The dipole moment μ_z of fulminic acid from energy bounds alone

Fulminic acid, HCNO, is linear, in the order H–C–N–O along z. It has C–H = 1.07 Å, C–N = 1.17 Å and N–O = 1.20 Å. Ĥ is the Coulomb Hamiltonian of 8 electrons (14 more are frozen) in 9 orbitals: 1π⁴ 2π⁴ of Hartree–Fock (RHF) in cc-pVDZ, and the 5 virtual combinations closest to the STO-3G space. Its rounded integrals define a finite-basis problem, not the continuum one. Energies are in mEh, with totals counted from E(RHF) = −167.642 Eh. The Fock levels are 1π −675 (52% on N), 2π −401 (54% on O), 3π 266 (47% on C), 8σ 402 (40% on C), 9σ 670 (36% on O) and 10σ 1286 (44% on C). Percentages are uncertified weights of orbitals on atoms and, below, of vectors in excitations i → a of the RHF determinant (only the largest are listed).

ψ is the lowest of 1386 ¹A₁ states (in C₂v), and A is the dipole moment μ_z, Σqz over all charges q, about the centre of nuclear charge (in D). Operators are projected on these states. Enclose ⟨A⟩ in ψ from the concavity of the lowest energy of Ĥ + λA, using a sharp floor under the second level and these trial states, found anew at each λ in fixed orbitals: configuration interaction truncated by excitation rank. Bounds are rounded outwards. Widths are taken from the printed bounds; other table entries, intermediate steps and diagnostics use unrounded values.

As exceptions, the worked example's bounds on ⟨A⟩, its δ, each λ* and ratios quoted in the text come from the printed numbers. The Ritz bound U is rounded up, and Temple's L down.

Shell by shell, RHF gives 3.683 (frozen electrons) − 4×1.199 (1π) − 4×0.749 (2π) ≈ −4.11. A's spectrum lies between A₋ = −25.2 and A₊ = 52.9. With ψ as a trial state, the lowest ¹A₁ level of Ĥ + λ(A + 4.1) obeys E₀(λ) ≤ E₀(0) + λ(⟨A⟩ + 4.1). So ⟨A⟩ is enclosed by a Ritz bound U ≥ E₀(0) and Temple's L = E − σ²/(β − E) ≤ E₀(±λ), where E and σ are a trial state's mean energy and spread. β is the second level (at λ = 0, 94% 2π → 3π) rounded down, and is proved by an untimed Cholesky factorization after lifting the lowest state. λ is in mEh per D.

CISDT (279 functions) has U = −93.0. At λ = 20, L = −106.20 − 73.017²/(241 + 106.20) ≈ −121.6, so ⟨A⟩ ≥ −4.1 + (−121.6 + 93.0)/20 ≈ −5.6. At λ = −20, L = −129.28 − 67.969²/(146 + 129.28) ≈ −146.1, so ⟨A⟩ ≤ −4.1 + (−93.0 + 146.1)/20 ≈ −1.4.
λ | E | σ | β | L | ⟨A⟩
−100 | −765.4 | 108 | −640 | −857.7 | ≤ 3.6
−50 | −276.1 | 64.2 | −29 | −292.9 | ≤ −0.1
−20 | −129.3 | 68.0 | 146 | −146.1 | ≤ −1.4
−10 | −104.8 | 75.3 | 186 | −124.3 | ≤ −0.9
−5 | −97.3 | 77.9 | 203 | −117.6 | ≤ 0.9
0 | −93.0 | 79.4 | 217 | −113.4 | –
5 | −91.9 | 79.6 | 228 | −111.7 | ≥ −7.9
10 | −93.7 | 78.6 | 236 | −112.5 | ≥ −6.1
20 | −106.2 | 73.0 | 241 | −121.6 | ≥ −5.6
50 | −203.1 | 42.5 | 180 | −207.9 | ≥ −6.4
100 | −509.4 | 70.9 | −94 | −521.5 | ≥ −8.4

Summed over excited states, the uncertified curvature −E₀″(0) is χ = 2×5.32²/539 (69% 2π → 3π) + 2×2.27²/750 (58% 1π → 3π) + … ≈ 0.120. If the uncertainty δ = U − L(0) = 20.4 and χ stayed constant, ±λ would give a width of 2δ/λ + χλ, which is least, 4.4, at λ* = √(40.8/0.120) ≈ 18. Of the actual 4.2, rounding aside, about 59% comes from curvature, 33% from the errors of L and the rest from the error of U.

For each trial space, trying round λ in a range set by λ*, the excitation gap and A's spread, and with the width in units of 0.540, the distance from RHF's −4.110 to the uncertified true −3.570:
trial | dimension | ms each | δ | λ* | best λ tried | lower | upper | width
RHF | 1 | <0.1 | 600 | 100 | 50, −20 | A₋ | 49 | 140
CISD | 67 | 0.7 | 49 | 29 | ±20 | −7.2 | 1.6 | 16
CISDT | 279 | 4 | 20 | 18 | ±20 | −5.6 | −1.4 | 7.8
CISDTQ | 738 | 34 | 0.22 | 1.9 | ±2 | −3.80 | −3.33 | 0.87
CISDTQ5 | 1122 | 150 | 0.081 | 1.2 | ±1 | −3.72 | −3.42 | 0.56

From CISDT to CISDTQ5, δ shrinks 250-fold and the width 14-fold. The RHF value, −4.1102, is first excluded by CISDTQ, and CISDTQ5 proves that correlation in this space raises ⟨A⟩ by 0.39 to 0.70 D. ⟨A⟩ is negative, as CISDT is the first to prove, so that the O end is the negative one. Of the uncertified shift, 0.540, changes of occupation (chiefly 1π −0.045, 2π −0.110, 3π +0.150, 8σ +0.003 and 9σ +0.002) supply 0.485. The other 0.055 is off-diagonal, A_pq times the density matrix, with its largest terms from 2π–3π (4×3.74×0.0244 ≈ 0.37) and 1π–2π (4×3.81×(−0.0175) ≈ −0.27).

Varying C–N, with new orbitals but λ kept near its best value above, CISDTQ5 gives:
C–N | RHF value | β − U | δ | λ | lower | upper
1.17 Å | −4.11 | 313 | 0.081 | ±1 | −3.72 | −3.42
1.40 Å | −3.41 | 225 | 0.27 | ±2 | −3.12 | −2.54
1.60 Å | −2.72 | 167 | 0.78 | ±2 | −3.0 | −1.8
1.90 Å | −1.33 | 7 | 590 | ±5 | −115 | 127